A donor in a prolate valley

The masses along x, y and z are 1, 1 and 5. In effective atomic units H = ½p_x² + ½p_y² + 0.1p_z² − 1/r. Enclose E, the third level with L_z = m = 1 and odd parity under z → −z, in the 3D continuum.

Bounds are rounded outwards (lower ones down, upper ones up), and each ε up to which W ≥ 0 is proved is rounded down. Gaps and percentages come from the printed numbers.

Lowering every inverse mass to 0.2 leaves a Coulomb level with n = 5, so E ≥ −1/(2·0.2·5²) ≥ −0.10000.

To prove E ≥ ε, show that H − ε has at most two negative eigenvalues. For a share t of the kinetic energy, write H − ε = [t(p² + λ²)/2 − 1/r] + W. The bracket is diagonal in the Sturmians, which are Coulomb functions with the common exponent λ and ⟨1/r⟩ = 1. Its entries are tλn − 1, with n = radial nodes + ℓ + 1, so only the first few are negative. W is a sum of squares ‖Xψ‖². Projecting each Xψ on a few Sturmians can only lower it, and leaves a finite matrix (Bazley–Fox).

Take t = 0.2, λ = 0.74 and ε = −0.05477, so that W = 0.4(p_x² + p_y²) + 0.00001. Drop the last term, which is positive. Let c₁ to c₉ be ψ's coefficients on (nℓ) = 3d, 4d, 5d, 5g, 6d, 6g, 7d, 7g, 7i. The bracket is nonnegative on all others, and on these it gives
  −0.556c₁² − 0.408c₂² − 0.26c₃² − 0.26c₄² − 0.112c₅² − 0.112c₆² + 0.036c₇² + 0.036c₈² + 0.036c₉².
Projected on n ≤ 6, the term in p_x² + p_y² adds
  0.50468(c₁ + 0.39268c₂ − 0.041596c₃ + 0.52250c₄ − 0.081511c₅ + 0.19828c₆ − 0.040755c₇ + 0.077500c₈)²
  + 0.56943(c₂ + 0.44978c₃ − 0.030604c₄ − 0.20757c₅ + 0.50493c₆ − 0.10379c₇ + 0.19736c₈)²
  + 0.56931(c₃ − (√6/36)c₄ + (5√6/46)c₅ − (√15/138)c₆ − (13√6/138)c₇ + 0.43879c₈)²
  + 0.58926(c₄ + (6√10/215)c₆ − 0.097210c₈ + 0.66786c₉)²
  + 0.33093(c₅ − (√10/30)c₆ + (2/3)c₇ − (√55/30)c₈)²
  + 0.19274(c₆ + (√22/11)c₈ − (√770/154)c₉)²
  + 0.14800(c₇)²
  + 0.14800(c₈)²
  + 0.14800(c₉)².
The sum has the diagonal −0.0513, 0.239, 0.425, 0.470, 0.287, 0.254, 0.368, 0.380, 0.453. Eliminating c₉ down to c₁ gives the pivots 0.453, 0.373, 0.326, 0.199, 0.138, 0.075, −0.075, −0.134, 0.587. With only two negative pivots, E ≥ −0.05477.

Now every square is projected on n ≤ N + 1 and ℓ ≤ max ℓ + 1. The upper bound is Rayleigh–Ritz's on n ≤ N, with its own λ, and both are checked in interval arithmetic.
N | max ℓ | functions | λ | t | lower | upper | gap/binding | seconds, given λ
5 | 4 | 4 | 0.7 | 0.19 | −0.056 | −0.0318 | 0.59 | 0.03
7 | 6 | 9 | 0.6 | 0.2 | −0.0462 | −0.0378 | 0.20 | 0.02
9 | 8 | 16 | 0.6 | 0.19 | −0.0427 | −0.0401 | 0.063 | 0.03
12 | 11 | 30 | 0.8 | 0.129 | −0.04136 | −0.04111 | 0.0061 | 0.03
16 | 12 | 54 | 0.8 | 0.12 | −0.0412312 | −0.041209 | 5.4e-4 | 0.03
22 | 14 | 98 | 0.8 | 0.12 | −0.0412226 | −0.0412199 | 6.6e-5 | 0.04
30 | 17 | 168 | 0.8 | 0.12 | −0.04122148 | −0.04122110 | 9.2e-6 | 0.07
42 | 21 | 310 | 0.8 | 0.12 | −0.0412213207 | −0.0412213115 | 2.2e-7 | 0.2
λ and t are only roughly tuned in each row, so a row can do worse than an earlier bound. The binding energy obeys 0.0412213115 ≤ −E ≤ 0.0412213207, and relative gaps use its lower end. The earlier lower bounds fall short of the best upper one by 143% (heaviest mass) and 33% (the worked projection).

At N = 22 and ε = −0.0412226, W = 0.44(p_x² + p_y²) + 0.04p_z² + 0.0028226. Without the term in p_x² + p_y², the bound is −0.136; without p_z², the bound is −0.0509.

Keeping only the lowest angular momenta, at N = 22 and the same λ, with t searched afresh:
max ℓ | its weight in ψ at N = 42 (uncertified) | lower | upper
2 | 0.5352 | −0.058 | −0.030
4 | 0.3366 | −0.0481 | −0.0371
6 | 0.1062 | −0.0429 | −0.0401
8 | 0.0188 | −0.04148 | −0.04098
10 | 0.0027 | −0.041262 | −0.041175

At N = 22 and λ = 0.8, a small t leaves more Sturmians with tλn < 1, and a large t makes W ≥ 0 fail sooner:
t | 1/(tλ) | W ≥ 0 is proved up to ε = | lower
0.01 | 125 | −0.00320 | none found
0.03 | 41.7 | −0.00960 | none found
0.07 | 17.9 | −0.02240 | −0.0412235
0.12 | 10.4 | −0.03840 | −0.0412226
0.16 | 7.81 | −0.05120 | −0.05121

The best Ritz function's moments (uncertified) are ⟨1/r⟩ ≈ 0.0824, ⟨x² + y²⟩ ≈ 149, ⟨z²⟩ ≈ 120, ⟨p_x² + p_y²⟩ ≈ 0.0478 and ⟨p_z²⟩ ≈ 0.173.

Other levels, bounded the same way:
sector | level | lower | upper | level − E ≥ | ≤
m = 0, even in z | 1 | −0.791140 | −0.791084 | −0.749919 | −0.749862
m = 0, odd in z | 1 | −0.293309 | −0.293294 | −0.252088 | −0.252072
m = 1, even in z | 1 | −0.161259 | −0.161257 | −0.120038 | −0.120035
m = 1, odd in z | 1 | −0.098212 | −0.098209 | −0.056991 | −0.056987

Varying the mass along z:
mass along z | binding at least | at most
1.5 | 0.024313 | 0.024314
3.5 | 0.035408 | 0.035409
5 | 0.041221 | 0.041222
7 | 0.047381 | 0.047382